The electric field gradient at O1 in chloranil from density matrices under an energy cap

Chloranil, C₆Cl₄O₂, has the SMILES O=C1C(Cl)=C(Cl)C(=O)C(Cl)=C1Cl, whose order numbers its heavy atoms. It is held planar, with these (y, z) in Å and their images under y → −y and z → −z: O1 (2.67, 0), C2 (1.45, 0), C3 (0.67, 1.28), Cl4 (1.60, 2.70). Ĥ is the Coulomb Hamiltonian of 8 of its 16 valence π electrons (112 electrons in all are frozen) in 8 orbitals: π₅² π₆² π₇² π₈² of Hartree–Fock (RHF) in 6-31G, and the 4 virtual π combinations closest to the STO-3G space. Its rounded integrals define a finite-basis problem, not the continuum one. Energies are in mEh, with totals counted from E(RHF) = −2214.513 Eh. The Fock levels are π₅ −525, π₆ −514, π₇ −417 (11% each on O1 and O8), π₈ −402, π₉ 8 (17% each on O1 and O8), π₁₀ 155, π₁₁ 194 (30% each on C2 and C7) and π₁₂ 340 (17% each on C2 and C7). Percentages are uncertified weights of orbitals on atoms and, below, of vectors in excitations i → a of the RHF determinant (only the largest are listed).

ψ is the lowest of 468 ¹Ag states (in D₂h), and A is the electric field gradient at O1, Σq(3x² − r²)/r⁵ over all other charges q, about that nucleus, averaged over its D₂h images (in a.u.). Operators are projected on these states. Enclose ⟨A⟩ in ψ by semidefinite programs over the 319 elements of the one- and two-electron density matrices, given the electron number N, the spin S and an upper bound U on the energy. Bounds are rounded outwards. Widths are taken from the printed bounds; other table entries, intermediate steps and diagnostics use unrounded values.

The one-electron matrix of A has the rounded eigenvalues −1.34, −1.189, 0.003 (×2), 0.004 (×2), 0.006, 0.007, and the nuclei and frozen electrons add 2.636. Filling the unrounded ones from either end with 4 pairs gives A₋ = −2.42 ≤ A ≤ A₊ = 2.68. Shell by shell, RHF gives 2.6363 (nuclei and frozen electrons) + 2×0.0030 (π₅) − 2×0.1451 (π₆) − 2×0.3253 (π₇) + 2×0.0040 (π₈) ≈ 1.710. Every state has ⟨O†O⟩ ≥ 0 for O ~ aa (D), a†a† (Q) and a†a (G), and ⟨O†O + OO†⟩ ≥ 0 for aaa (T1) and a†aa (T2). For O ~ a†a that keep its spin and spatial symmetry, the eigenstate ψ also obeys 5 Brillouin equations ⟨[Ĥ, O]⟩ = 0 (B) and, being the lowest, stability, ⟨[O†, [Ĥ, O]]⟩ ≥ 0 (St). So ⟨A⟩ lies between the extremes of A over all density matrices that pass these tests and have ⟨Ĥ⟩ ≤ U; no gap is needed. With U = −24.69, from full CI, verified dual solutions give these intervals, whose widths are in units of 0.0297, the distance from RHF's 1.7097 to the uncertified true 1.6800:
conditions | largest block | seconds | energy ≥ | ⟨A⟩ | width
D and occupations ≤ 2 | 13 | 0.22 | −1769 | [−2.42, 2.68] | 170
DQ | 13 | 0.24 | −47 | [0.83, 2.02] | 40
DQG | 18 | 0.53 | −26.1 | [1.56, 1.78] | 7.4
DQG + B | 18 | 0.52 | −26.1 | [1.642, 1.699] | 1.9
DQG + T1 + T2 | 132 | 18 | −24.734 | [1.660, 1.699] | 1.3
DQG + T1 + T2 + B | 132 | 19 | −24.734 | [1.6750, 1.6842] | 0.31

B removes 74% of the DQG width. It cannot raise the energy bound, since the relaxed set is closed under orbital rotations. T1 and T2 take the distance from that bound to U from 1.41 to 0.044, for which a square-root law predicts a width of 0.22×√(0.044/1.41) ≈ 0.039; it is 0.039. Keeping occupations between 0 and 2, DQG + B gives [1.54, 1.71] without D, [1.614, 1.705] without Q and [0.87, 1.77] without G.

On states of this N and S, with the squares O†O sorted by O's spin, the DQG certificates read, with rounded multipliers, A − 1.56 ⪰ 0.0411(U − Ĥ) + squares, whose mean in ψ includes 60% from singlet G, 17% from triplet G and 9.7% from singlet D; and 1.78 − A ⪰ 0.0380(U − Ĥ) + squares, whose mean in ψ includes 58% from singlet G, 18% from triplet G and 9.4% from singlet D. DQG's extreme one-electron density matrices (uncertified) differ most in:
element | of A | at the minimum | in ψ | at the maximum
π₇–π₁₁ | 0.534 | −0.071 | −0.008 | 0.047
π₆–π₉ | 0.36 | −0.068 | −0.019 | 0.024
π₆–π₁₂ | 0.22 | −0.013 | 0.002 | 0.018
π₉ | −0.868 | 0.042 | 0.034 | 0.031
The minimum has |⟨[Ĥ, O]⟩| = 52 for the rotation of π₇ into π₁₁, and a violated doublet T2 condition, led by a†(π₇) a(π₉) a(π₈). The maximum has |⟨[Ĥ, O]⟩| = 54 for the rotation of π₇ into π₁₁, and a violated doublet T2 condition, led by a†(π₇) a(π₉) a(π₈).

Looser caps give these intervals, beside the extremes over genuine states under the same cap:
cap U | all ¹Ag states (uncertified) | DQG | DQG + B | DQG + B + St
none | – | [−2.42, A₊] | [−2.23, 2.51] | [−1.73, 2.37]
0 (RHF) | [1.19, 2.10] | [1.16, 2.11] | [1.49, 1.78] | [1.49, 1.78]
−24.2 (CISD) | [1.61, 1.74] | [1.54, 1.80] | [1.636, 1.703] | [1.636, 1.703]
−24.69 (full CI) | [1.674, 1.686] | [1.56, 1.78] | [1.642, 1.699] | [1.642, 1.699]

Under the RHF and CISD caps, DQG + B gives a narrower interval than perfect knowledge of which density matrices belong to states would. With no cap, B and St leave 80% of DQG's interval, and B alone 93%. The RHF value, 1.70973, is first excluded by DQG + B, and DQG + T1 + T2 + B proves that correlation in this space lowers ⟨A⟩ by 0.0255 to 0.0348 a.u. ⟨A⟩ is positive, as DQ is the first to prove.